Thermal magnetization of the spin-½ transverse-field Ising antiferromagnet on the pyrochlore lattice at T = 10

The infinite pyrochlore lattice has sites A, B, C and D in each cell (x,y,z). The bonds are A–B, A–B(−1,0,0), A–C, A–C(0,−1,0), A–D, A–D(0,0,−1), B–C, B–C(1,−1,0), B–D, B–D(1,0,−1), C–D, C–D(0,1,−1) and their translates, where a bare letter means cell 0. Each site has Pauli matrices X, Y, Z, and H is the sum of XᵢXⱼ over bonds and −3 Zᵢ over sites. Bound ⟨Z₁⟩, where spin 1 is on A, in any equilibrium state at temperature T = 10 that has all of H's symmetries.

Bounds are rounded outwards (lower ones down, upper ones up), unless marked "about". Gaps come from the printed numbers.

In equilibrium no local operator a can lower the free energy, which gives the energy–entropy balance ⟨a†[H,a]⟩/T ≥ ⟨a†a⟩ ln(⟨a†a⟩/⟨aa†⟩). The right side is convex, and so at least its tangent (1 + t)⟨a†a⟩ − c⟨aa†⟩ whenever c ≥ eᵗ.

Number the nearby sites 2 = B, 3 = B(−1,0,0), 4 = C, 5 = C(0,−1,0), 6 = D, 7 = D(0,0,−1), 8 = A(1,0,0), 9 = C(1,−1,0), 10 = D(1,0,−1). Then [H, X₁] = −6iY₁ and [H, Z₁] = −2iY₁X₂ − 2iY₁X₃ − 2iY₁X₄ − 2iY₁X₅ − 2iY₁X₆ − 2iY₁X₇, and so on. Symmetry, with complex conjugation, reduces the averages needed below to m₁ = ⟨Z₁⟩ and m₂ = ⟨X₁X₂⟩. Each inequality is scaled to whole numbers.

For a lower bound:
a = X₂ + iY₂ has ⟨a†a⟩ = 2 − 2m₁, ⟨aa†⟩ = 2 + 2m₁ and ⟨a†[H,a]⟩ = −12 + 12m₁ − 12m₂, and with t = −1/4, c = 11/14 gives −79 + 299m₁ − 84m₂ ≥ 0.
The positive operator (1 + X₂X₄)(1 + X₁X₄) gives 1 + 3m₂ ≥ 0.
Added with weights 1, 27, these make −52 + 299m₁ − 3m₂ ≥ 0. As no m exceeds 1 in size, m₁ ≥ 49/299, about 0.164.

For an upper bound:
a = X₂ − iY₂ has ⟨a†a⟩ = 2 + 2m₁, ⟨aa†⟩ = 2 − 2m₁ and ⟨a†[H,a]⟩ = 12 + 12m₁ − 12m₂, and with t = 1, c = 11/4 gives 27 − 83m₁ − 12m₂ ≥ 0.
The positive operator (1 + X₂X₄)(1 + X₁X₄) gives 1 + 3m₂ ≥ 0.
Added with weights 1, 4, these make 31 − 83m₁ ≥ 0. So m₁ ≤ 31/83, about 0.373.

Imposing this for every a on k connected sites, at 12 equally spaced t up to ±0.6875, with stationarity and positive density matrices on k + 1 sites, is a semidefinite program. Gaps are relative to the last interval's midpoint, 0.284.
k | shapes of k sites | unknown averages | m₁ ≥ | m₁ ≤ | gap | time
1 | 1 | 4 | 0.143 | 0.423 | 99% | 0.08 s
2 | 1 | 23 | 0.236 | 0.319 | 29% | 0.2 s
3 | 3 | 190 | 0.261 | 0.306 | 16% | 5 s

At k = 3, the range is [−0.950, 0.977] without the balance inequalities, [0.261, 0.519] with only the negative t, [0.207, 0.306] with only the positive t, and [0.259, 0.309] with four t up to ±0.5625. Leaving out stationarity gives [0.256, 0.307]. At other temperatures, with the t spaced to suit, it is [0.073, 0.077] at T = 40, [0.141, 0.154] at T = 20, [0.426, 0.561] at T = 5 and [0.618, 0.838] at T = 5/2.